A two-dimensional donor in a disc with a magnetic field: hypervirial bounds

In effective atomic units, H = ½(−i∇ + A)² − 2/r acts in the 2D continuum region r < 2, with ψ = 0 at r = 2. The vector potential A_φ = 0.25r describes a uniform field B = 0.5. States go as e^(imφ). Use moments of the density to locate E, the lowest level with m = 1, and its force on the wall at r = R = 2, meaning −∂E/∂R at fixed potential. Levels are counted within that sector.

Bounds, including intermediate ones, are rounded outwards (lower ones down, upper ones up), and the e at which the search starts is rounded down. Gaps come from the printed numbers.

Here ½(m/r + A_φ)² = 0.5/r² + 0.25 + 0.03125r². With r = 2x and e = 8E, u = √r × (radial function) obeys −u″ + Qu = eu, where Q = (3/4)/x² − 8/x + 2 + x². Let ∫u² dx = 1 and w = u′(1)². For g(0) = 0, the commutator with g∂ + ∂g gives ⟨Dg⟩ = g(1)w, where Dg = ½g‴ + 2(e − Q)g′ − Q′g. So
  g = x: w = 2e + 8⟨1/x⟩ − 4 − 4⟨x²⟩
  g = x²: w = 4e⟨x⟩ − (3/2)⟨1/x⟩ + 24 − 8⟨x⟩ − 6⟨x³⟩
  g = x³: w = 6e⟨x²⟩ + 40⟨x⟩ − 12⟨x²⟩ − 8⟨x⁴⟩
  g = x⁴: w = 8e⟨x³⟩ + (15/2)⟨x⟩ + 56⟨x²⟩ − 16⟨x³⟩ − 10⟨x⁵⟩
  g = x⁵: w = 10e⟨x⁴⟩ + 24⟨x²⟩ + 72⟨x³⟩ − 20⟨x⁴⟩ − 12⟨x⁶⟩
  g = x⁶: w = 12e⟨x⁵⟩ + (105/2)⟨x³⟩ + 88⟨x⁴⟩ − 24⟨x⁵⟩ − 14⟨x⁷⟩
  g = x⁷: w = 14e⟨x⁶⟩ + 96⟨x⁴⟩ + 104⟨x⁵⟩ − 28⟨x⁶⟩ − 16⟨x⁸⟩
  g = x⁸: w = 16e⟨x⁷⟩ + (315/2)⟨x⁵⟩ + 120⟨x⁶⟩ − 32⟨x⁷⟩ − 18⟨x⁹⟩
If Dg > 0 inside and g(1) ≤ 0, the two sides have opposite signs, so no level has that e. Dg is linear in e, so checking two energies excludes all between. The windows below are placed knowing the levels, from local-energy bounds.

The terms 0.25 + 0.03125r² are at least 0.25. Removing the wall at r = 2 lowers every level, to the Coulomb level n = 1 + 1/2 = 3/2, so E ≥ −2²/(2·1.5²) + 0.25 ≥ −0.6389. The search therefore starts at e = −6.

g = x + 5x² − 39x³ + 76x⁴ − 62x⁵ + 19x⁶ has g(1) = 0 and
  x·Dg = e(2x + 20x² − 234x³ + 608x⁴ − 620x⁵ + 228x⁶) + 1/2 + 116x − 1030x² + 3232x³ − (9425/2)x⁴ + 3224x⁵ − 1216x⁶ + 744x⁷ − 266x⁸.
At e = −6 that is 1/2 + 104x − 1150x² + 4636x³ − (16721/2)x⁴ + 6944x⁵ − 2584x⁶ + 744x⁷ − 266x⁸, which stays above 0.49 on 0 < x < 1, coming closest near x = 0.
At e = −4 that is 1/2 + 108x − 1110x² + 4168x³ − (14289/2)x⁴ + 5704x⁵ − 2128x⁶ + 744x⁷ − 266x⁸, which stays above 0.11 on 0 < x < 1, coming closest near x = 0.30.
This excludes −6 ≤ e ≤ −4.

g = 2x + 10x² − 106x³ + 261x⁴ − 292x⁵ + 159x⁶ − 34x⁷ has g(1) = 0 and
  x·Dg = e(4x + 40x² − 636x³ + 2088x⁴ − 2920x⁵ + 1908x⁶ − 476x⁷) + 1 + 232x − (4725/2)x² + 8872x³ − (33825/2)x⁴ + 17416x⁵ − 9962x⁶ + 4456x⁷ − 2226x⁸ + 544x⁹.
At e = −4 that is 1 + 216x − (5045/2)x² + 11416x³ − (50529/2)x⁴ + 29096x⁵ − 17594x⁶ + 6360x⁷ − 2226x⁸ + 544x⁹, which stays above 0.9 on 0 < x < 1, coming closest near x = 0.
At e = −3 that is 1 + 220x − (4965/2)x² + 10780x³ − (46353/2)x⁴ + 26176x⁵ − 15686x⁶ + 5884x⁷ − 2226x⁸ + 544x⁹, which stays above 0.19 on 0 < x < 1, coming closest near x = 0.32.
This excludes −4 ≤ e ≤ −3.

g = x − 25x² + 83x³ + 5x⁴ − 351x⁵ + 550x⁶ − 340x⁷ + 77x⁸ has g(1) = 0 and
  x·Dg = e(2x − 100x² + 498x³ + 40x⁴ − 3510x⁵ + 6600x⁶ − 4760x⁷ + 1232x⁸) + 91/2 − 604x + (7115/2)x² − 9144x³ + 3673x⁴ + 22116x⁵ − (72965/2)x⁶ + 22972x⁷ − 10164x⁸ + 5440x⁹ − 1386x¹⁰.
At e = 6 that is 91/2 − 592x + (5915/2)x² − 6156x³ + 3913x⁴ + 1056x⁵ + (6235/2)x⁶ − 5588x⁷ − 2772x⁸ + 5440x⁹ − 1386x¹⁰, which stays above 0.43 on 0 < x < 1, coming closest near x = 0.50.
At e = 13 that is 91/2 − 578x + (4515/2)x² − 2670x³ + 4193x⁴ − 23514x⁵ + (98635/2)x⁶ − 38908x⁷ + 5852x⁸ + 5440x⁹ − 1386x¹⁰, which stays above 0.43 on 0 < x < 1, coming closest near x = 0.18.
This excludes 6 ≤ e ≤ 13.

Local-energy bounds show that the lowest level is the only one between e = −3 and 6, with the next Δ ≈ 31.0 higher. For each degree of g, linear programs extend chains of excluded windows inwards from those two values until the steps become small, each aimed part of the way to the known level and checked exactly. On what is left, any g with g(1) = 1 puts w between the extremes of Dg.
degree | new windows | e ≥ | e ≤ | gap/Δ | w ≥ | w ≤ | seconds
4 | 0 | −3.0 | 6.0 | 0.29 | 9 | 28 | 0.06
6 | 6 | −3.0 | 1.8 | 0.15 | 10.3 | 18.7 | 0.2
8 | 14 | −1.77 | −0.97 | 0.026 | 12.2 | 13.7 | 0.3
10 | 22 | −1.46 | −1.19 | 0.0087 | 12.78 | 13.23 | 0.6
12 | 5 | −1.41 | −1.23 | 0.0058 | 12.87 | 13.17 | 0.3
14 | 9 | −1.318 | −1.258 | 0.0019 | 13.020 | 13.121 | 0.5
16 | 7 | −1.290 | −1.265 | 8.1e-4 | 13.066 | 13.108 | 0.6
The best of these give −0.1613 ≤ E ≤ −0.1581, and the force w/(2R³) = w/16 lies between 0.8166 and 0.8193.

The eigenfunction has e ≈ −1.27, ⟨1/x⟩ ≈ 2.581, ⟨x⟩ ≈ 0.4695 and ⟨x²⟩ ≈ 0.2513 (uncertified), so the first relation reads w ≈ −2.54 + 20.65 − 4.00 − 1.01 ≈ 13.1.